Squares of differential operators for a position-dependent mass

(a) On the line, with p = −i d/dx, let H = px²p + p² + 3x⁴ − x. Enclose E₀, the infimum of ⟨H⟩.
(b) As in (a), with H = px²p + p² + 3x⁴ − 3x.
(c) As in (a), with H = px²p + p² + 3x⁴ − 4x.

Bounds are rounded outwards (lower ones down, upper ones up). Gaps and percentages come from the rounded numbers as printed.

(a) H is real, so take ψ real. Products are reduced by parts: ∫fψψ′ = −½∫f′ψ².

The squares
  3‖x²ψ + (1/12)ψ′ − (7/18)ψ‖² = ⟨(1/48)p² + 3x⁴ − (7/3)x² − (1/2)x + 49/108⟩
  ‖xψ′‖² = ⟨px²p⟩
  (47/48)‖ψ′ + (72/47)xψ − (22/141)ψ‖² = ⟨(47/48)p² + (108/47)x² − (22/47)x − 7493/5076⟩
  (5/141)‖xψ − (9/20)ψ‖² = ⟨(5/141)x² − (3/94)x + 27/3760⟩
add up to ⟨H − 731/720⟩, so E₀ ≥ 731/720 > 1.015.

Mixing xψ′ into the squares does better:
  3‖x²ψ + (1/2)xψ′ + (1/12)ψ‖² = ⟨(3/4)px²p + 3x⁴ − 4x² − 5/48⟩
  (1/4)‖xψ′ + (1/2)ψ‖² = ⟨(1/4)px²p − 1/16⟩
  ‖ψ′ + 2xψ − (1/4)ψ‖² = ⟨p² + 4x² − x − 31/16⟩
These add up to ⟨H − 101/48⟩, so E₀ ≥ 101/48 > 2.104.

The state e^(−(x − 1/8)²) has ⟨px²p⟩ = 49/64, ⟨p²⟩ = 1, ⟨x⁴⟩ = 865/4096 and ⟨x⟩ = 1/8, so E₀ ≤ 49/64 + 1 + 2595/4096 − 1/8 = 9315/4096 < 2.275.

So 2.104 ≤ E₀ ≤ 2.275, a gap of 8.2% of the height above the least value of H's Weyl symbol (2.09). Numerically (uncertified) E₀ ≈ 2.2585. On the same scale the lower bounds 1.015 and 2.104 miss it by 59% and 7.4%, and the upper by 0.79%.

(b) The squares
  3‖x²ψ + (1/3)ψ′ − (1/3)ψ‖² = ⟨(1/3)p² + 3x⁴ − 2x² − 2x + 1/3⟩
  ‖xψ′‖² = ⟨px²p⟩
  (2/3)‖ψ′ + (27/16)xψ − (7/16)ψ‖² = ⟨(2/3)p² + (243/128)x² − (63/64)x − 383/384⟩
  (13/128)‖xψ − (1/13)ψ‖² = ⟨(13/128)x² − (1/64)x + 1/1664⟩
add up to ⟨H − 69/104⟩, so E₀ ≥ 69/104 > 0.663.

Mixing xψ′ into the squares does better:
  3‖x²ψ + (17/30)xψ′ + (1/15)ψ′ − (1/450)ψ‖² = ⟨(289/300)px²p + (17/75)pxp + (1/75)p² + 3x⁴ − (767/150)x² − (2/5)x + 64/16875⟩
  (11/300)‖xψ′ − (34/11)ψ′ − (70/11)xψ + (317/165)ψ‖² = ⟨(11/300)px²p − (17/75)pxp + (289/825)p² + (49/33)x² − (1064/2475)x − 121829/185625⟩
  (7/11)‖ψ′ + (499/210)xψ − (74/105)ψ‖² = ⟨(7/11)p² + (249001/69300)x² − (36926/17325)x − 41443/34650⟩
  (223/6300)‖xψ − (122/223)ψ‖² = ⟨(223/6300)x² − (61/1575)x + 3721/351225⟩
These add up to ⟨H − 184441/100350⟩, so E₀ ≥ 184441/100350 > 1.837.

The state e^(−(x − 1/4)²) has ⟨px²p⟩ = 13/16, ⟨p²⟩ = 1, ⟨x⁴⟩ = 73/256 and ⟨x⟩ = 1/4, so E₀ ≤ 13/16 + 1 + 219/256 − 3/4 = 491/256 < 1.918.

So 1.837 ≤ E₀ ≤ 1.918, a gap of 2.9% of the height above the least value of H's Weyl symbol (2.81). Numerically (uncertified) E₀ ≈ 1.8898. On the same scale the lower bounds 0.663 and 1.837 miss it by 44% and 1.9%, and the upper by 1.0%.

(c) The squares
  3‖x²ψ + (2/5)ψ′ − (1/3)ψ‖² = ⟨(12/25)p² + 3x⁴ − 2x² − (12/5)x + 1/3⟩
  ‖xψ′‖² = ⟨px²p⟩
  (13/25)‖ψ′ + (25/13)xψ − (10/13)ψ‖² = ⟨(13/25)p² + (25/13)x² − (20/13)x − 9/13⟩
  (1/13)‖xψ − (2/5)ψ‖² = ⟨(1/13)x² − (4/65)x + 4/325⟩
add up to ⟨H − 26/75⟩, so E₀ ≥ 26/75 > 0.346.

Mixing xψ′ into the squares does better:
  3‖x²ψ + (17/30)xψ′ + (1/15)ψ′ − (2/45)ψ‖² = ⟨(289/300)px²p + (17/75)pxp + (1/75)p² + 3x⁴ − (161/30)x² − (2/5)x + 11/135⟩
  (11/300)‖xψ′ − (34/11)ψ′ − (80/11)xψ + (181/66)ψ‖² = ⟨(11/300)px²p − (17/75)pxp + (289/825)p² + (64/33)x² − (92/99)x − 15421/23760⟩
  (7/11)‖ψ′ + (487/210)xψ − (383/420)ψ‖² = ⟨(7/11)p² + (237169/69300)x² − (186521/69300)x − 262391/277200⟩
  (31/6300)‖xψ + (131/62)ψ‖² = ⟨(31/6300)x² + (131/6300)x + 17161/781200⟩
These add up to ⟨H − 6661/4464⟩, so E₀ ≥ 6661/4464 > 1.492.

The state e^(−7(x − 1/3)²/6) has ⟨px²p⟩ = 95/108, ⟨p²⟩ = 7/6, ⟨x⁴⟩ = 4651/15876 and ⟨x⟩ = 1/3, so E₀ ≤ 95/108 + 7/6 + 4651/5292 − 4/3 = 78/49 < 1.592.

So 1.492 ≤ E₀ ≤ 1.592, a gap of 3.2% of the height above the least value of H's Weyl symbol (3.16). Numerically (uncertified) E₀ ≈ 1.5798. On the same scale the lower bounds 0.346 and 1.492 miss it by 39% and 2.8%, and the upper by 0.39%.